Finite-size gap criteria for a 6-state chain with a matrix-product ground state

On an infinite chain with the states |0⟩, |1⟩, |2⟩, |3⟩, |4⟩, |5⟩, Ω has amplitudes ⋯A(s₁)A(s₂)⋯, where
A(0) = [[0,0,1], [0,0,0], [0,0,0]]
A(1) = [[0,0,0], [1,0,0], [0,−1,0]]
A(2) = [[0,0,0], [0,0,0], [1,0,0]]
A(3) = [[0,2,0], [0,0,2], [0,0,0]]
A(4) = [[1,0,0], [0,1,0], [0,0,1]]
A(5) = [[1,0,0], [0,−1,0], [0,0,2]]
In H = Σhᵢ, each h projects 2 adjacent sites on the kernel of their density matrix in Ω. Bound the bulk gap Δ.

All bounds are rounded outwards (lower ones down, upper ones up). The percentage width comes from the printed bounds, as does the percentage after “at least”, which is rounded down.

The entries of A(s₁)A(s₂) give the 2-site states that occur in Ω:
(1,1): |02⟩ + 2|31⟩ + |44⟩ + |45⟩ + |54⟩ + |55⟩
(1,2): −|01⟩ + 2|34⟩ − 2|35⟩ + 2|43⟩ + 2|53⟩
(1,3): |04⟩ + 2|05⟩ + 4|33⟩ + |40⟩ + |50⟩
(2,1): |14⟩ + |15⟩ + 2|32⟩ + |41⟩ − |51⟩
(2,2): 2|13⟩ − 2|31⟩ + |44⟩ − |45⟩ − |54⟩ + |55⟩
(2,3): |10⟩ + 2|34⟩ + 4|35⟩ + 2|43⟩ − 2|53⟩
(3,1): −|11⟩ + |24⟩ + |25⟩ + |42⟩ + 2|52⟩
(3,2): −|14⟩ + |15⟩ + 2|23⟩ − |41⟩ − 2|51⟩
(3,3): −2|13⟩ + |20⟩ + |44⟩ + 2|45⟩ + 2|54⟩ + 4|55⟩
They span 9 of 36 dimensions. Products of length 2 span all 3×3 matrices and 3 sites have exactly 9 zero-energy states. So on any longer stretch those differ only by their end indices, and Ω is the infinite chain's only one. The range of h is the orthogonal complement, spanned by these vectors:
|00⟩; |03⟩; |12⟩; |21⟩; |22⟩; |30⟩
|34⟩ − |43⟩; 2|10⟩ − |35⟩ − |53⟩; 2|01⟩ + |34⟩ − |35⟩ − |53⟩; 2|01⟩ + 2|10⟩ + |53⟩
|45⟩ − |54⟩; |13⟩ + |20⟩ − |44⟩ + |45⟩; |20⟩ + |31⟩ − |44⟩ − |45⟩ − |54⟩ + |55⟩; 2|02⟩ − |20⟩ − |31⟩ − |44⟩ + |45⟩; 2|02⟩ − |13⟩ + |20⟩ − |31⟩ + |44⟩ − |55⟩
|04⟩ − |40⟩; |04⟩ − |50⟩; |05⟩ − |40⟩ − |50⟩; |05⟩ − |33⟩ + |40⟩ + |50⟩
|11⟩ + |24⟩; |11⟩ + |25⟩; |11⟩ + |42⟩; |11⟩ − |25⟩ + |52⟩
|14⟩ − |41⟩; |14⟩ − |15⟩ + |23⟩; |14⟩ + |15⟩ − |32⟩; |14⟩ − |15⟩ − |23⟩ − |32⟩ − 2|51⟩

H² is H plus anticommutators, and only those of overlapping terms can be negative. Projectors obey {h₁,h₂} ≥ −c(h₁ + h₂), where c² is the largest eigenvalue x < 1 of h₁h₂. Its distinct blocks with such an x above 0:
On the 16 states connected to |001⟩ h₁ and h₂ have ranks 13 and 13; x = 0.624
On the 27 states connected to |002⟩ h₁ and h₂ have ranks 20 and 20; x = 0.758
On the 8 states connected to |004⟩ h₁ and h₂ have ranks 7 and 7; (529x − 9)(x − 1)⁶ = 0; x = 9/529
On the 38 states connected to |011⟩ h₁ and h₂ have ranks 26 and 26; x = 0.610
On the 33 states connected to |012⟩ h₁ and h₂ have ranks 23 and 23; x = 0.574
On the 33 states connected to |014⟩ h₁ and h₂ have ranks 23 and 23; x = 0.654
On the 27 states connected to |022⟩ h₁ and h₂ have ranks 20 and 20; x = 0.346
On the 16 states connected to |111⟩ h₁ and h₂ have ranks 13 and 13; (x − 1)¹⁰(484416x³ − 218089x² + 30448x − 1296) = 0; x = 0.219
On the 8 states connected to |112⟩ h₁ and h₂ have ranks 7 and 7; (64x − 9)(x − 1)⁶ = 0; x = 9/64
So c ≤ 0.871: H² ≥ (1 − 2c)H has coefficient −0.742 and fails.

Finite-size criteria. Let εₘ be the least nonzero level of m consecutive terms. Here ε₃ ≥ 0.1282, so for weights wⱼ the translates of (Σwⱼhⱼ)² sum to at least ε₃(Σwⱼ)²H/3, by Cauchy–Schwarz. That sum counts the products of terms n apart with weight qₙ = Σwⱼwⱼ₊ₙ. Compared with q₁H², it lacks only products of commuting terms, which are ≥ 0, and h² = h bounds its excess.
Knabe's flat weights: w = (1, 1, 1), q = (3, 2, 1), so 2H² + H ≥ (3²/3)·0.1282H, which is empty unless ε₃ > 1/3.
Gosset and Mozgunov's j(m + 1 − j): w = (3, 4, 3), q = (34, 24, 9), so 24H² + 10H ≥ (10²/3)·0.1282H, which is empty unless ε₃ > 3/10.

The transfer map E(X) = ΣA(s)XA(s)ᵀ is [[2,4,1], [1,2,4], [1,1,5]] on X₁₁,X₂₂,X₃₃, [[0,4], [−1,−1]] on X₁₂,X₂₃ (likewise transposed) and 3 on X₁₃ (likewise transposed). From (x − 1)²(x − 3)²(x − 7)(x² + x + 4)² = 0 its top eigenvalue is λ = 7, with left eigenvector L = diag(2, 3, 7) and right R = diag(1, 1, 1). The next in modulus is 3, so the correlation length is 1.18.

One site has density matrix [[2,0,0,0,0,0], [0,10,0,0,0,0], [0,0,7,0,0,0], [0,0,0,20,0,0], [0,0,0,0,12,13], [0,0,0,0,13,33]]/84. A single mode Σₓe^(ikx)(Oₓ − ⟨O⟩)Ω is orthogonal to Ω, so Δ is at most its energy f/S, where f and S are the Fourier sums over all x of ⟨O₀†HOₓ⟩ and of the connected Cₓ = ⟨O₀†Oₓ⟩. The 9 best distinct bounds from the |s⟩⟨t|, with k the best multiple of π/2 or π/3 for each O:
O | ⟨O⟩ | C₀, C₁, C₂ | f | k | S | Δ ≤
|2⟩⟨5| | 0 | 11/28, 1/42, 1/98 | 0.5138 − 0.1404 cos k | 0 | 10/21 | 0.785
|3⟩⟨0| | 0 | 1/42, 0, −2/1029 | 0.0207 + (8/7791) cos k | π/2 | 0.0279 | 0.742
|3⟩⟨1| | 0 | 5/42, −1/49, −3/343 | 0.1044 − 0.05485 cos k | π/3 | 179/1554 | 0.669
|3⟩⟨4| | 0 | 1/7, 5/147, 2/1029 | 0.12262 + 0.044170 cos k | 0 | 22/105 | 0.797
|3⟩⟨5| | 0 | 11/28, −8/147, 19/1029 | 0.3356 + 0.05441 cos k | π | 0.5316 | 0.529
|5⟩⟨0| | 0 | 1/42, 1/147, 1/343 | 0.02497 − (88/94227) cos k | 0 | 1/21 | 0.505
|5⟩⟨2| | 0 | 1/12, 1/42, 1/98 | 0.0772 − (44/13461) cos k | 0 | 1/6 | 0.444
|5⟩⟨3| | 0 | 5/21, −8/147, 19/1029 | 0.26546 − 0.017137 cos k | π | 26/69 | 0.750
|5⟩⟨5| | 11/28 | 187/784, 5/112, 11/784 | 0.2864 − 0.04665 cos k | 0 | 285/784 | 0.660
Optimizing a plane wave of one tensor B that replaces the A's on 1, 2 sites (45, 270 parameters, 0.2 s) gives Δ ≤ 0.187, 0.158 at k = 0.

The lower bounds from each length follow, but no length makes a finite-size criterion positive. A semidefinite program also finds a γ for which H² − γH splits into positive m-term pieces and positive distant products, so Δ ≥ γ.
m | largest matrix | εₘ ≥ | unknowns in the program | γ | seconds
2 | 38 | 0.1296 | 61 | fails (≈ −0.24) | 0.1
3 | 196 | 0.1282 | 2678 | 0.132 | 8

So 0.132 ≤ Δ ≤ 0.158, a width of 16% of the upper bound. The level ε₃ ≤ 0.1283, with 28, 54, 18% of its energy on successive terms, lies at least 2.8% below Δ: the ends put it inside the bulk gap.